Barta bounds for the 2pπ level of BH⁵⁺ at R = 2

An electron in ℝ³ has H = −½Δ − 5/r_A − 1/r_B in atomic units, with A and B fixed 2 apart. With ξ = (r_A+r_B)/2 and η = (r_B−r_A)/2, 2pπ is ρe^(iφ)f(ξ)g(η), in cylindrical ρ and φ, where f has no node and g has no node. We enclose its energy E without any integral.

Bounds are rounded outwards (lower ones down, upper ones up). Gaps come from the printed bounds.

The atomic ψ = ρe^(iφ)exp(−(5/2)r_A) has Hψ/ψ = −25/8 − 1/r_B, which has no floor. With both cusps, ρe^(iφ)exp(−(5/2)r_A − (1/2)r_B) has Hψ/ψ = −13/4 − (5/4)cos θ, where AB subtends θ at the electron, so −9/2 ≤ E ≤ −2.

For E = −(1/2)p², 2r_Ar_B(H−E) acts on fg as the sum of
X = −(ξ²−1)∂² − 4ξ∂ + p²(ξ²−1) − 12ξ and Y = −(1−η²)∂² + 4η∂ + p²(1−η²) − 8η.
X's lowest eigenvalue α and Y's lowest β grow with p and cancel at 2pπ, so α + β ≥ 0 at some p proves E ≥ −(1/2)p². By Barta's inequality they lie within the ranges of Xf/f and Yg/g for positive trial functions.

From below, take p = 2.71, t = (ξ−1)/(ξ+1) in [0,1), and f = (ξ+1)^(0.22) e^(−2.71ξ)h(t). Then Xf/f has the term (5.42×2.22 − 12)ξ ≥ 0.0324, and the rest is −1.6324 − 0.2684t − [t(1−t)²h″ + (2 − 12.4t − 0.44t²)h′]/h. Put h = exp(∫v dt) with v = 0.02. That makes the rest
−1.6724 − 0.0208t + 0.0096t² − 0.0004t³,
which runs from −1.6724 at t = 0 to −1.6840 at 1. Adding the ξ term's 0.0324, α ≥ −1.652.
Put g = exp(∫v dη) with v = 2.05 + 0.47η. Then Yg/g = 7.3441 − 8η − 7.3441η² − (1−η²)(4.6725 + 1.927η + 0.2209η²) + 4η(2.05 + 0.47η)
= 2.6716 − 1.727η − 1.0125η² + 1.927η³ + 0.2209η⁴,
whose turning and end values are 1.6800 at η = −1, 3.0829 at −0.41, 1.6806 at 0.70 and 2.0800 at 1. So β ≥ 1.680, α + β ≥ 0.028, and E ≥ −(1/2)(2.71)² ≥ −3.673. Here and below, coefficients are shown rounded, but each step and value uses the exact ones.

From above, take p = 2.675, and f = (ξ+1)^(0.24) e^(−2.675ξ)h(t). Then Xf/f has the term (5.35×2.24 − 12)ξ ≤ −0.016, and the rest is −1.764 − 0.2976t − [t(1−t)²h″ + (2 − 12.22t − 0.48t²)h′]/h. Put h = exp(∫v dt) with v = 0.02. That makes the rest
−1.804 − 0.0536t + 0.0104t² − 0.0004t³,
which runs from −1.8040 at t = 0 to −1.8476 at 1. Adding the ξ term's −0.016, α ≤ −1.820.
Put g = exp(∫v dη) with v = 2.33 + 0.12η. Then Yg/g = 7.1556 − 8η − 7.1556η² − (1−η²)(5.5489 + 0.5592η + 0.0144η²) + 4η(2.33 + 0.12η)
= 1.6067 + 0.7608η − 1.1411η² + 0.5592η³ + 0.0144η⁴,
which runs from −0.8400 at η = −1 to 1.8000 at 1. So β ≤ 1.800, α + β ≤ −0.02, and E ≤ −(1/2)(2.675)² ≤ −3.577.

At p = 2.71, α's floor −1.652 becomes −1.87 without the coefficient 0.02. At p = 2.71, β's floor 1.680 becomes −6.12 without the coefficient 2.05 and −0.20 without the coefficient 0.47. Without (ξ+1)^(0.22), Xf/f would fall like −1.16ξ and give no bound.

Tuning p and the polynomials in the two exponents, of the listed degrees in t and η, gives these bounds on E. It starts from a fit to the finite-difference results below. The slack is how far the floors lie under α and β at the true p.
degrees | lower | upper | gap/(−E) | slack under α, β | time
0, 0 | −10.8 | −1.4 | 261% | 0.2, 10 | 4 ms
0, 1 | −4.51 | −3.56 | 26% | 0.2, 2 | 30 ms
1, 2 | −3.656 | −3.594 | 1.7% | 0.0001, 0.2 | 0.1 s
1, 3 | −3.610 | −3.598 | 0.33% | 0.0001, 0.03 | 0.1 s
2, 4 | −3.6017 | −3.6002 | 0.042% | <10⁻⁶, 0.003 | 0.1 s
3, 6 | −3.600630 | −3.600612 | 0.00050% | <10⁻⁶, 3×10⁻⁵ | 0.3 s
4, 8 | −3.6006230 | −3.6006190 | 0.00011% | <10⁻⁶, 5×10⁻⁶ | 0.4 s

Finite differences, uncertified, give E ≈ −3.60062 and α = −β ≈ −1.785. At degree 2, the best Yg/g touches its floor at −1.00 (weight 0.07) and 0.69 (weight 0.93), the weights being the Lagrange multipliers of the search for the highest floor. As a distribution these have ⟨η⟩ = 0.57 and ⟨η²⟩ = 0.51, against the true 0.63 and 0.47.